Delsarte–Yudin and Cohn–Woo three-point bounds for 23 axes on ℝP⁴ with the Gaussian core exp(−6r²)

N = 23 undirected axes in ℝ⁵ act as classical particles. Two at an angle θ have the distance r = sin θ. The energy E sums exp(−6r²) over all 253 pairs, and E₀ is its minimum.

Bounds are rounded outwards (lower ones down, upper ones up). The percentages that pairs and triples leave or close come from the printed bounds, and shares of the slack are rounded so that they add up.

With t = cos²θ, a pair has f(t) = exp(6t − 6). The zonal polynomials of ℝP⁴ are P₁ = (5t − 1)/4, P₂ = (21t² − 14t + 1)/8, P₃ = (429t³ − 495t² + 135t − 5)/64, P₄ = (2431t⁴ − 4004t³ + 2002t² − 308t + 7)/128, … By the addition theorem, each structure factor S_k = 1 + (2/23) Σ_pairs P_k(t) is a sum of squares. For h = Σ c_k P_k,
E = 264.5 c₀ − 11.5 h(1) + Σ_pairs (f − h) + 11.5 Σ_(k≥1) c_k S_k,
so E₀ ≥ 264.5 c₀ − 11.5 h(1) if h ≤ f and c₁, c₂, … ≥ 0.

Where should h touch f? The uniform moments are ⟨t^j⟩ = 1/5, 3/35, 1/21, … If S₁ to S_m vanished, a particle's 22 partners would have Σ t^j = 23⟨t^j⟩ − 1 = 18/5, 34/35, 2/21, … up to j = m. Rule m, the Gauss or Radau quadrature for these sums, puts w partners at each root t of a polynomial. As f's derivatives are nonnegative, its Hermite interpolant there is an h ≤ f. Each has c_k ≥ 0, and proves E₀ ≥ 11.5 Σ w f. The last column is the rule's own 1 + Σ w P_(m+1)(t), which no real configuration can make negative. All entries are calculated from the unrounded t and w.
m | polynomial | t (w) | f(t) | lower bound | S_(m+1)
1 | 55t − 9 | 0.164 (22) | 0.006617 | 1.673 | −1.0
2 | t(63t − 17) | 0 (8.66), 0.270 (13.34) | 0.002479, 0.01251 | 2.1666 | 1.1
At m = 3, 42t² + 7t − 3 has a root outside (0, 1). Rule 2 has S₄ = 1.9, S₅ = −0.048, S₆ = 1.5, S₇ = 1.0, S₈ = 0.82. Imposing S_k ≥ 0 up to k = 14 gives 2.1699.

For an explicit h of degree 2, round the nodes to 0, 0.25, 0.25 (doubled where h is tangent). Calculated unrounded and shown to 6 decimals, f's divided differences are
order 0: 0.002479, 0.011109, 0.011109
order 1: 0.034521, 0.066654
order 2: 0.128532
h = 0.002479 + 0.034521t + 0.128532t(t − 0.25)
= 0.002479 + 0.002388t + 0.128532t²
= 0.013973 + 0.070461 P₁ + 0.048965 P₂.
Here f − h = t(t − 0.25)² f⁽³⁾(ξ)/6 ≥ 0, h(1) = 0.133399 and E₀ ≥ 2.161.

Could real particles follow rule 2? Call its shells A, B. The polynomials ℓ_a = Σ ℓ_ak P_k that are 1 on shell a and 0 on the others are 0.2588 − 2.9647 P₁, 0.7412 + 2.9647 P₁. Sums of their products would be uniform averages, so a pair in shell c, at t, would carry 23 Σ ℓ_ak ℓ_bk P_k(t)/n_k − ℓ_a(1)δ_bc − ℓ_b(1)δ_ac triangles with the other sides a and b, where n_k = 1, 14 counts harmonics. The table uses the unrounded t and ℓ.
ab on c | Gram determinant (best signs) | count
AA on A | 1 | 3.343
AB on A | 0.73 | 4.316
BB on A | 0.46 | 9.025
AA on B | 0.73 | 2.801
AB on B | 0.46 | 5.857
BB on B | 0.471 | 6.484
The counts aren't all integers.

For three distinct particles x, y, z let u = x·y, v = x·z, p = y·z − uv and q = (1 − u²)(1 − v²). The zonal polynomials of the azimuths about x become Q₀ = 1, Q₁ = p, Q₂ = (4p² − q)/3, Q₃ = 2p³ − pq, Q₄ = (16p⁴ − 12p²q + q²)/5, Q₅ = (16p⁵ − 16p³q + 3pq²)/3, … Averaged over triples, for i, j of the parity of k, M_k[i, j] = 21⟨u^i v^j Q_k⟩ + ⟨u^(i+j) (1 − u²)^k⟩ is positive semidefinite, by the same addition theorem, and the Gram determinant requires q ≥ p². A semidefinite program adds this up to total degree D, and interval arithmetic verifies its bound.
D | moments | nearest shells t (w) with w > 0.06, uncertified | lower bound | seconds
8 | 14 | 0.002 (8.8), 0.27 (13.2) | no gain | 0.2
12 | 33 | 0 (8.1), 0.09 (1.2), 0.27 (12.5), 0.35 (0.2) | 2.1797 | 0.3
16 | 63 | 0 (7.2), 0.05 (2), 0.19 (1.5), 0.28 (11.4) | 2.1888 | 0.8
20 | 107 | 0.002 (8.1), 0.14 (2.4), 0.28 (11.4) | 2.1931 | 6.9
24 | 168 | 0.002 (8.3), 0.17 (2.9), 0.29 (10.8) | 2.1933 | 42

The best of 1000 numerical descents has, numerically, 6 kinds of site (8 + 4 + 4 + 4 + 2 + 1), with t from 0 to 0.357. Its verified energy gives 2.1933 ≤ E₀ ≤ 2.2518. Pairs alone leave 3.6% of the upper bound. Triples close 0% of that at D = 8, 12.0% at D = 12, 23.1% at D = 16, 28.3% at D = 20 and 28.6% at D = 24, leaving 2.6%.

At D = 16 the gain over pairs (uncertified) falls to 89% without q ≥ p², 36% without M₁, 3% without M₂, 47% without M₃, 84% without M₄ and 74% without M₅. It stays above 95% without M₀. These tests don't cover the other constraints. At D = 24, S₁ to S₆ are 0.00031, 0.0028, 1.2, 1.7, 0.14, 1.4 in the relaxed optimum and 0.0029, 0.029, 1.2, 1.6, 0.41, 1.2 in the trial. On the trial, the certificate's slack comes from M₅ (29%), M₂ (27%), penalized triangles (20%), M₃ (10%), M₇ (6%) and smaller terms (8%).